Which occupied and virtual blocks of T1 and T2 matter: one C–C σ bond and two C–N π bonds of acrylonitrile with its C2–C3 bond stretched to 2.85 Å

Acrylonitrile (C₃H₃N, SMILES C=CC#N, with its heavy atoms numbered from the left), with its C2–C3 bond stretched from 1.41 to 2.85 Å. It lies in the xy plane. Bond lengths in Å: C3–N 1.15. We keep 6 electrons in 6 localized RHF/6-31G orbitals, and freeze the other 22. Filled in the mean field: 1 = σ(C2–C3), 2 = π(C3–N), 3 = πz(C3–N). Empty: 4 = σ*(C2–C3), 5 = π*(C3–N), 6 = πz*(C3–N).

H = Σ h_pq E_pq + ½ Σ (pq|rs)(E_pq E_rs − δ_qr E_ps), where E_pq = a_p†a_q + b_p†b_q, and a and b annihilate up and down electrons. Our bounds are for this finite model, defined by these rounded integrals, with h_pq = h_qp, (pq|rs) = (qp|rs) = (rs|pq) and all others zero. All energies are in millihartree.
h11 = −2291, h22 = −2533, h33 = −2533, h44 = −1444, h55 = −2223, h66 = −2223, h12 = −2, h14 = 438, h24 = −3, h25 = −55, h36 = −56, h45 = 1
(11|11) = 502, (11|22) = 345, (11|33) = 345, (11|44) = 369, (11|55) = 394, (11|66) = 394, (22|22) = 519, (22|33) = 478, (22|44) = 222, (22|55) = 523, (22|66) = 484, (33|33) = 520, (33|44) = 222, (33|55) = 485, (33|66) = 523, (44|44) = 529, (44|55) = 246, (44|66) = 246, (55|55) = 554, (55|66) = 510, (66|66) = 554
(12|12) = 25, (13|13) = 24, (14|14) = 112, (15|15) = 44, (16|16) = 44, (23|23) = 21, (24|24) = 6, (25|25) = 157, (26|26) = 15, (34|34) = 6, (35|35) = 15, (36|36) = 157, (45|45) = 11, (46|46) = 11, (56|56) = 22
(11|14) = −96, (11|25) = 104, (11|36) = 104, (22|12) = 1, (22|14) = −91, (22|24) = 1, (22|25) = −45, (22|36) = −39, (33|12) = 1, (33|14) = −91, (33|24) = 1, (33|25) = −39, (33|36) = −45, (44|12) = −1, (44|14) = 75, (44|24) = −1, (44|25) = 50, (44|36) = 50, (55|12) = 1, (55|14) = −110, (55|24) = 1, (55|25) = −18, (55|36) = −17, (66|12) = 1, (66|14) = −110, (66|24) = 1, (66|25) = −17, (66|36) = −17
(12|15) = 32, (12|24) = −11, (12|45) = −16, (13|16) = 32, (13|34) = −11, (13|46) = −16, (14|24) = −1, (14|25) = −38, (14|36) = −38, (15|24) = −14, (15|45) = −21, (16|34) = −14, (16|46) = −22, (23|26) = −3, (23|35) = −3, (23|56) = 19, (24|45) = 7, (25|36) = 127, (25|45) = 1, (26|35) = 15, (34|46) = 7

We want the energy E of the lowest singlet to within 4, using only some blocks of the three-index conditions. A block takes each factor from one class of the mean field's orbitals: occupied (o), {1,2,3}; virtual (v), {4,5,6}. The variational 2-RDM (two-electron reduced density matrix) lower bound, or bootstrap, is a semidefinite program. Its unknowns are the one- and two-body moments (expectation values), and it minimizes ⟨H⟩ under conditions that the true state meets. The moments that it finds, the minimizer, need not be those of any state. They can be taken real, and averaged over spin rotations and the changes of orbitals' signs that leave H unchanged. We start with the sum rules ⟨N⟩ = 6, ⟨E_pq N⟩ = 6⟨E_pq⟩ and ⟨S²⟩ = 0, and with ⟨O†O⟩ ≥ 0 for every O that removes two electrons (the P condition), adds two (Q) or moves one (G). At each step we try further conditions, shortlist them, and from that list keep the cheapest that meets the target, or else the cheapest that gains at least three quarters as much as the best. A new block can be a matrix of its own, or share one with other blocks, which adds the entries between them. If it joins the last matrix that we kept, we count only the rise in cost.

For orbital 1, say, α1 = a1†a1, β1 = b1†b1, α1′ = 1 − α1, n1 = E11, m1 = 2 − n1, S1 is its spin, and z1 and d1 project on zero and double occupation. A configuration lists the number of electrons in each orbital. The upper bound comes from a truncated configuration-interaction (CI) trial state, here CI with a fixed number of electrons in each group of orbitals (2 in {1,4}, 2 in {2,5}, 2 in {3,6}), at −8751.17. Its main configurations, with their weights rounded down, are 222000 87.7%, 022200 2.7%, 211011 2.1%, 220002 1.8%, 202020 1.7%, 122100 1.6%. We build several such states with the help of full CI, which is affordable here, and pick one with a small error. Full CI also guides the search, by showing how much is left to gain. Numbers are computed in floating point unless they are called proved. Proved bounds are rounded outwards. Unproved energies and gains can be off by 1 in their last digit, as we round them so that they add up. Working uses the printed numbers, an expectation value given without working uses the unrounded moments, and a 0 may be a small number rounded.

Step 1. P, Q and G give −8765.67, which leaves a gap of 14.50. We show a few of the moments, rounded, in units of 10⁻⁴. We mostly pick ones that differ a lot from the trial state's, or that a test below depends on.
moment | meaning | trial state | minimizer
z1 | σ(C2–C3) empty | 301 | 424
m1m2 | holes in σ(C2–C3) times holes in π(C3–N) | 148 | 643
m1n4 | holes in σ(C2–C3) times electrons in σ*(C2–C3) | 1531 | 1896
m1n5 | holes in σ(C2–C3) times electrons in π*(C3–N) | 148 | 656
S1·S4 | spin correlation of σ(C2–C3) and σ*(C2–C3) | −134 | −172
E41n4 | an electron from σ(C2–C3) to σ*(C2–C3), times electrons in σ*(C2–C3) | −343 | −420
E52E63 | electrons from π(C3–N) to π*(C3–N) and from πz(C3–N) to πz*(C3–N) | −2824 | −3425
Against the trial state, the minimizer changes the terms of H that move no electrons by +18.1. Among the others, it saves most on moving two electrons from π(C3–N) and πz(C3–N) to π*(C3–N) and πz*(C3–N) (−14.4), then a pair from σ(C2–C3) to π*(C3–N) (−5.7), then a pair from σ(C2–C3) to πz*(C3–N) (−5.6).
With K = n4 + n5 + n6 electrons excited, ⟨K(K − 1)⟩/⟨K⟩ would be 1 for double excitations alone. It is 1.12 in the trial state and 1.82 in the minimizer, whose excitations come in larger bunches.

To find the numbered tests, we scan thousands of simple three-index inequalities at the minimizer, and pick a few that it breaks, favouring short ones with a large estimated gain.

Erdahl's T1 condition is ⟨O†O + OO†⟩ ≥ 0 for any sum O of products of three annihilators. The three-body terms cancel.
(1) This tests the amplitude for moving an electron from σ(C2–C3) to σ*(C2–C3) with the T1 operators u = a1a4b4 and v = a1b1a4, writing (u,v) for ⟨u†v + vu†⟩.
(u,u) = ⟨α1α4β4 + α1′α4′β4′⟩ = ⟨α1′ − α1′α4 − α1′β4 + α4β4⟩ = 545 − 531 − 417 + 377 = −26, which is already impossible
(v,v) = ⟨α1β1α4 + α1′β1′α4′⟩ = ⟨α4 + α1′β1′ − α1′α4 − β1′α4⟩ = 574 + 424 − 531 − 417 = 50
(u,v) = ⟨b4†b1α1′ − b4†b1α4⟩ = −181 − (−210) = 29
For O = 2u − v, (O,O) = 4(−26) + 50 − 4(29) = −170, which is impossible. The trial state gives 0.

T2 is like T1, but for products of a creator followed by two annihilators.
(2) This tests the amplitude for moving two electrons from πz(C3–N) and σ*(C2–C3) to σ(C2–C3) and πz*(C3–N) with the T2 operators u = b1†a1a4, v = b2†a1a5 and w = b3†a1a6.
(u,u) = ⟨α1β1′α4 + α1′β1α4′⟩ = ⟨α1′ − α1′β1′ − α1′α4 + β1′α4⟩ = 545 − 424 − 531 + 417 = 7
(v,v) = ⟨α1β2′α5 + α1′β2α5′⟩ = ⟨α1′ − α1′β2′ − α1′α5 + β2′α5⟩ = 545 − 178 − 147 + 295 = 515
(w,w) = ⟨α1β3′α6 + α1′β3α6′⟩ = ⟨α1′ − α1′β3′ − α1′α6 + β3′α6⟩ = 545 − 174 − 144 + 300 = 527
(u,v) = ⟨−a5†b1†b2a4⟩ = −173
(u,w) = ⟨−a6†b1†b3a4⟩ = −178
(v,w) = ⟨−a6†b2†b3a5⟩ = 103
For O = 4u + v + w, (O,O) = 16(7) + 515 + 527 + 8(−173) + 8(−178) + 2(103) = −1448, which is impossible. The trial state gives 298.

A condition's cost is its number of Lagrange multipliers: one for an equation or inequality, and r(r + 1)/2 for each spin block with r rows, which makes 2034 for P, Q and G. Its least eigenvalue is that of its matrix at the current minimizer, in the moments' units, with a row for each distinct product of operators. Its gain is the rise in the bound when we add it and solve again.
condition | cost | least eigenvalue | gain
T1 on ooo | 37 | 8907 | 0.00
T1 on oov | 423 | −92 | 4.05
T1 on ovv | 423 | −81 | 3.77
T1 on vvv | 37 | 8907 | 0.00
T2 on o†oo | 423 | 51 | 0.00
T2 on o†ov | 1863 | −81 | 3.09
T2 on o†vv | 423 | 8829 | 0.00
T2 on v†oo | 423 | 8851 | 0.00
T2 on v†ov | 1863 | −62 | 3.58
T2 on v†vv | 423 | 33 | 0.00
We keep T1 on oov, and the gap falls to 10.45.

Step 2.
moment | meaning | trial state | minimizer
d5 | π*(C3–N) doubly occupied | 213 | 273
m1n4 | holes in σ(C2–C3) times electrons in σ*(C2–C3) | 1531 | 1726
m1n5 | holes in σ(C2–C3) times electrons in π*(C3–N) | 148 | 427
m1n6 | holes in σ(C2–C3) times electrons in πz*(C3–N) | 151 | 426
E52E63 | electrons from π(C3–N) to π*(C3–N) and from πz(C3–N) to πz*(C3–N) | −2824 | −3209
⟨K(K − 1)⟩/⟨K⟩ is 1.38, against 1.12 in the trial state.

(3) This tests the amplitude for moving two electrons from π(C3–N) and σ*(C2–C3) to σ(C2–C3) and π*(C3–N) with the T2 operators u = b5†a2a5, v = b4†a1a5 and w = b6†a2a6.
(u,u) = ⟨α2α5β5′ + α2′α5′β5⟩ = ⟨α5 − α2′α5 + α2′β5 − α5β5⟩ = 426 − 373 + 260 − 273 = 40
(v,v) = ⟨α1β4′α5 + α1′β4α5′⟩ = ⟨α5 + α1′β4 − α1′α5 − β4α5⟩ = 426 + 389 − 97 − 111 = 607
(w,w) = ⟨α2α6β6′ + α2′α6′β6⟩ = ⟨α6 − α2′α6 + α2′β6 − α6β6⟩ = 433 − 68 + 119 − 273 = 211
(u,v) = ⟨−a1†b5†b4a2⟩ = −166
(u,w) = ⟨−a5†b6†b5a6⟩ = −65
(v,w) = 0
For O = 3u + v + w, (O,O) = 9(40) + 607 + 211 + 6(−166) + 6(−65) + 2(0) = −208, which is impossible. The trial state gives 115.

(4) This tests the amplitude for moving a pair from σ(C2–C3) to π*(C3–N) with the T1 operators u = a1b1a4, v = a4a5b5 and w = a4a6b6.
(u,u) = ⟨α1β1α4 + α1′β1′α4′⟩ = ⟨α4 + α1′β1′ − α1′α4 − β1′α4⟩ = 22
(v,v) = ⟨α4α5β5 + α4′α5′β5′⟩ = ⟨1 − α4 − α5 − β5 + α4α5 + α4β5 + α5β5⟩ = 9093
(w,w) = ⟨α4α6β6 + α4′α6′β6′⟩ = ⟨1 − α4 − α6 − β6 + α4α6 + α4β6 + α6β6⟩ = 9083
(u,v) = ⟨a5†b5†b1a1⟩ = −600
(u,w) = ⟨a6†b6†b1a1⟩ = −585
(v,w) = ⟨a6†b6†b5a5⟩ = 59
For O = 19u + v + w, (O,O) = 361(22) + 9093 + 9083 + 38(−600) + 38(−585) + 2(59) = −18794, which is impossible. The trial state gives 18178.

From here on we list a block on its own only if its least eigenvalue is negative, and among the six lowest for single blocks. We try only a few shared matrices: up to five that add a block to the last matrix that we kept and, from step 3, up to two that pair new blocks of the other type, T1 or T2. Where there are more to choose from, we compare their least eigenvalues, and favour low ones. We solve with 12 conditions, and list 6.
condition | cost | least eigenvalue | gain
T1 on ovv | 423 | −41 | 0.60
T2 on o†ov | 1863 | −8.5 | 0.09
T2 on v†ov | 1863 | −24 | 0.62
T1 on oov and ooo in one matrix | 262 | −20 | 0.68
T1 on oov and ovv in one matrix | 1233 | −61 | 2.99
T1 on oov and vvv in one matrix | 262 | −60 | 1.22
The last addition has cut the gain of T1 on ovv from 3.77 to 0.60. We keep T1 on oov and ovv in one matrix, and the gap falls to 7.46.

Step 3.
moment | meaning | trial state | minimizer
n5 | electrons in π*(C3–N) | 731 | 817
n6 | electrons in πz*(C3–N) | 740 | 828
m1n5 | holes in σ(C2–C3) times electrons in π*(C3–N) | 148 | 237
E51² | a pair from σ(C2–C3) to π*(C3–N) | 0 | −819
E52E63 | electrons from π(C3–N) to π*(C3–N) and from πz(C3–N) to πz*(C3–N) | −2824 | −3184

We solve with 12 conditions, and list 6.
condition | cost | least eigenvalue | gain
T2 on o†ov | 1863 | −1.1 | 0.01
T2 on v†ov | 1863 | −6.3 | 0.18
T1 on oov, ovv and ooo in one matrix | 487 | −22 | 1.02
T1 on oov, ovv and vvv in one matrix | 487 | −27 | 1.03
T2 on o†ov and o†vv in one matrix | 3987 | −20 | 0.29
T2 on o†ov and v†vv in one matrix | 3987 | −17 | 0.35
We keep T1 on oov, ovv and vvv in one matrix, and the gap falls to 6.43.

Step 4.
moment | meaning | trial state | minimizer
m3 | holes in πz(C3–N) | 740 | 816
n5 | electrons in π*(C3–N) | 731 | 817
n6 | electrons in πz*(C3–N) | 740 | 828
E51² | a pair from σ(C2–C3) to π*(C3–N) | 0 | −660
E52E63 | electrons from π(C3–N) to π*(C3–N) and from πz(C3–N) to πz*(C3–N) | −2824 | −3156
Against the trial state, the minimizer changes the terms of H that move no electrons by +8.2. Among the others, it saves most on moving two electrons from π(C3–N) and πz(C3–N) to π*(C3–N) and πz*(C3–N) (−7.6), then a pair from σ(C2–C3) to π*(C3–N) (−2.9), then a pair from σ(C2–C3) to πz*(C3–N) (−2.9).

We solve with 10 conditions, and list 5.
condition | cost | least eigenvalue | gain
T2 on o†ov | 1863 | −1.2 | 0.00
T2 on v†ov | 1863 | −3.1 | 0.08
T1 on oov, ovv, vvv and ooo in one matrix | 552 | −7.2 | 0.29
T2 on o†ov and o†vv in one matrix | 3987 | −10 | 0.17
T2 on o†ov and v†vv in one matrix | 3987 | −9.5 | 0.24
We keep T1 on oov, ovv, vvv and ooo in one matrix, and the gap falls to 6.14.

Step 5.
moment | meaning | trial state | minimizer
m3 | holes in πz(C3–N) | 740 | 807
n5 | electrons in π*(C3–N) | 731 | 811
n6 | electrons in πz*(C3–N) | 740 | 822
E51² | a pair from σ(C2–C3) to π*(C3–N) | 0 | −600
E52E63 | electrons from π(C3–N) to π*(C3–N) and from πz(C3–N) to πz*(C3–N) | −2824 | −3140

We solve with 8 conditions, and list 4.
condition | cost | least eigenvalue | gain
T2 on o†ov | 1863 | −1.3 | 0.01
T2 on v†ov | 1863 | −3.7 | 0.08
T2 on o†ov and o†vv in one matrix | 3987 | −12 | 0.19
T2 on o†ov and v†vv in one matrix | 3987 | −10 | 0.25
We keep T2 on o†ov and v†vv in one matrix, and the gap falls to 5.89.

Step 6.
moment | meaning | trial state | minimizer
n5 | electrons in π*(C3–N) | 731 | 799
n6 | electrons in πz*(C3–N) | 740 | 813
S2·S5 | spin correlation of π(C3–N) and π*(C3–N) | −142 | −171
E51² | a pair from σ(C2–C3) to π*(C3–N) | 0 | −622
E52E63 | electrons from π(C3–N) to π*(C3–N) and from πz(C3–N) to πz*(C3–N) | −2824 | −3165

We solve with 8 conditions, and list 4.
condition | cost | least eigenvalue | gain
T2 on o†ov, v†vv and o†oo in one matrix | 2934 | −3.1 | 0.13
T2 on o†ov, v†vv and o†vv in one matrix | 2934 | −4.8 | 0.16
T2 on o†ov, v†vv and v†oo in one matrix | 2934 | −9.5 | 0.71
T2 on o†ov, v†vv and v†ov in one matrix | 7209 | −2.7 | 0.15
We keep T2 on o†ov, v†vv and v†oo in one matrix, and the gap falls to 5.18.

Step 7.
moment | meaning | trial state | minimizer
n5 | electrons in π*(C3–N) | 731 | 786
n6 | electrons in πz*(C3–N) | 740 | 796
S1·S6 | spin correlation of σ(C2–C3) and πz*(C3–N) | −1 | 9
E51² | a pair from σ(C2–C3) to π*(C3–N) | 0 | −609
E52E63 | electrons from π(C3–N) to π*(C3–N) and from πz(C3–N) to πz*(C3–N) | −2824 | −3006
Against the trial state, the minimizer changes the terms of H that move no electrons by +5.9. Among the others, it saves most on moving two electrons from π(C3–N) and πz(C3–N) to π*(C3–N) and πz*(C3–N) (−4.4), then a pair from σ(C2–C3) to π*(C3–N) (−2.7), then a pair from σ(C2–C3) to πz*(C3–N) (−2.6).

We solve with 6 conditions, and list 3.
condition | cost | least eigenvalue | gain
T2 on o†ov, v†vv, v†oo and o†oo in one matrix | 3744 | −9.2 | 1.14
T2 on o†ov, v†vv, v†oo and o†vv in one matrix | 3744 | −4.4 | 0.17
T2 on o†ov, v†vv, v†oo and v†ov in one matrix | 8910 | −16 | 0.85
We keep T2 on o†ov, v†vv, v†oo and o†oo in one matrix, and the gap falls to 4.04.

We stop here, at our limit of seven steps.

T2′ extends T2 by letting each of its two squares add its own single annihilators, on any of the same orbitals, to O.
These seven additions cost 13360, and fall short of the target. Leaving out each matrix in turn would lose 1.28 and 2.10. For comparison, P, Q and G would leave 6.14 with all of T1 at a cost of 2695, or 3.44 with all of T2′ at a cost of 30201.

For the conditions that we kept, the Lagrange multipliers write H as a constant plus terms with nonnegative expectation values (a sum-of-squares certificate, too long to print). Rounding them and the trial state, checking in exact arithmetic and rounding the result outwards proves −8755.22 ≤ E ≤ −8751.17.
Evaluating the certificate in the trial state shows where the remaining gap is, rounded so as to add up: 0.02 in P, 0.31 in Q, 0.60 in G, 0.97 in T1 on oov, ovv, vvv and ooo in one matrix and 2.14 in T2 on o†ov, v†vv, v†oo and o†oo in one matrix. Full CI gives −8753.58, so 2.41 of the gap is the trial state's own error.